Cutting a 13-site piece of the square lattice into fragments: lower bounds in the Hubbard model

The sites, with one orbital each, lie on a square grid:

 1   2   3
 4   5   6   7   8
         9  10  11
        12  13

The 17 nearest-neighbour bonds are 1–2–3, 4–5–6–7–8, 9–10–11, 12–13, 1–4, 2–5, 3–6, 6–9, 7–10, 8–11, 9–12 and 10–13. The Hamiltonian is H = −Σ tᵢⱼhᵢⱼ + U Σ nᵢ↑nᵢ↓, where hᵢⱼ = Σσ (c†ᵢσ cⱼσ + h.c.) hops along a bond. The hopping tᵢⱼ is 0.5 on 7–10 and 9–10, and 1 on the other bonds, with U = 8.

We bound E₀, the lowest energy of this finite lattice model with seven electrons, using interacting pieces of at most six sites.

Bounds are rounded outwards (lower ones down, upper ones up), unless marked “about”. Gaps and percentages come from the printed numbers.

From above, the best determinant found, with Sᶻ = 3/2, gives −8.556 and a Lanczos vector of spin 1/2 over 204,490 determinants gives E₀ ≤ −10.475, with a hopping energy of −11.6. For a lower bound, put xᵢ = nᵢ − 1 and qᵢ = xᵢ²/2. Since Σxᵢ = −6, the on-site terms equal 8Σqᵢ − 24, and any multiple μ(Σxᵢ + 6) can be subtracted. If H is cut into pieces, E₀ is at least the sum of their lowest eigenvalues, each taken over all electron numbers N and spins S (Anderson's bound).

Start with the squares. Each term is shared equally among those of the five pieces that contain it. Here μ = −3.6, which leaves a constant of −2.4. Like pieces share a row.

piece | how many | N, S | energy ≥
−(h₁₂ + h₁₄ + h₄₅) − 0.5h₂₅ + 8(q₁ + q₄) + 4(q₂ + q₅) + 3.6(x₁ + x₄) + 1.8(x₂ + x₅) | 1 | 2, 0 | −2.270
−(h₂₃ + h₃₆ + h₅₆) − 0.5h₂₅ + 4(q₂ + q₅ + q₆) + 8q₃ + 1.8(x₂ + x₅ + x₆) + 3.6x₃ | 1 | 2, 0 | −2.428
−(h₆₇ + h₆₉) − 0.25(h₇,₁₀ + h₉,₁₀) + 4(q₆ + q₇ + q₉) + (8/3)q₁₀ + 1.8(x₆ + x₇ + x₉) + 1.2x₁₀ | 1 | 2, 0 | −1.845
−(h₇₈ + h₈,₁₁ + h₁₀,₁₁) − 0.25h₇,₁₀ + 4q₇ + 8(q₈ + q₁₁) + (8/3)q₁₀ + 1.8x₇ + 3.6(x₈ + x₁₁) + 1.2x₁₀ | 2 | 2, 0 | −2.127

So E₀ ≥ −2.4 − 2.270 − 2.428 − 1.845 − 2×2.127 = −13.197. The pieces' ground states disagree: ⟨h₇,₁₀⟩ is 0.60 in {6, 7, 9, 10} but 0.74 in {7, 8, 10, 11} (the symmetry-averaged trial state has 0.51), and ⟨q₁₀⟩ is 0.297 in {7, 8, 10, 11} but 0.409 in {6, 7, 9, 10} (the trial state has 0.254). Moving a little of a term to the piece where it contributes the higher energy raises the sum.

The next table tunes the shares, then adds a free-electron piece that spans the whole graph (its minimum is −Σ|one-electron levels|), and then lets overlapping pieces trade terms Sᵢ·Sⱼ, xᵢxⱼ and longer hops that cancel in the sum. Each entry has its own tuned μ.

pieces | how many | sites in each | equal | tuned | free piece | trades | gap/hopping energy | seconds
bonds | 17 | 2 | −16.29 | −16.03 | −13.48 | −13.48 | 26% | 1.8
stars (a site and its neighbours) | 13 | 3–5 | −14.35 | −12.69 | −12.41 | −11.70 | 11% | 4.3
connected triples | 31 | 3 | −15.02 | −13.94 | −12.71 | −12.26 | 15% | 6.9
squares | 5 | 4 | −13.20 | −13.11 | −12.51 | −12.32 | 16% | 1.2
connected sets of four | 53 | 4 | −14.29 | −12.88 | −12.44 | −11.67 | 10% | 32
fused squares (joined in pairs where they share a bond) | 3 | 6 | −11.37 | −11.19 | −11.19 | −11.18 | 6.1% | 3.8

For the fused squares, the three steps remove 20%, 0% and 1% of the equal shares' gap. The connected triples end above the squares, although the latter have up to four sites. Without the free piece, the tuned bonds and connected triples do worse than simply dropping U, which gives about −13.63.

Here is a whole certificate on the fused squares, with the shares from the column “tuned” rounded. Here μ = −4. Copies are images under the symmetry (7↔9, 8↔12, 11↔13). A piece's slack is its mean in the symmetry-averaged trial state less its bound.

piece | copies | N, S | energy ≥ | slack
−(h₁₂ + h₁₄ + h₂₃ + h₂₅ + h₃₆ + h₄₅ + h₅₆) + 8(q₁ + q₂ + q₃ + q₄ + q₅) + 4.6q₆ + 4(x₁ + x₂ + x₃ + x₄ + x₅) + 2x₆ | 1 | 3, 1/2 | −4.684 | 0.195
−0.7h₆₇ − 0.3(h₆₉ + h₉,₁₀) − (h₇₈ + h₈,₁₁ + h₁₀,₁₁) − 0.2h₇,₁₀ + 1.7q₆ + 6.6q₇ + 8(q₈ + q₁₁) + 1.4q₉ + 4q₁₀ + x₆ + 3.3x₇ + 4(x₈ + x₁₁) + 0.7x₉ + 2x₁₀ | 2 | 4, 1 | −3.266 | 0.273

So E₀ ≥ −4.684 − 2×3.266 = −11.216. The slacks of all copies add up to 0.741, which is this certificate's gap, and 74% of that lies in the piece on {6, 7, 8, 9, 10, 11} and its image. The best entry in the table of all the cuts gives −11.18 ≤ E₀ ≤ −10.475.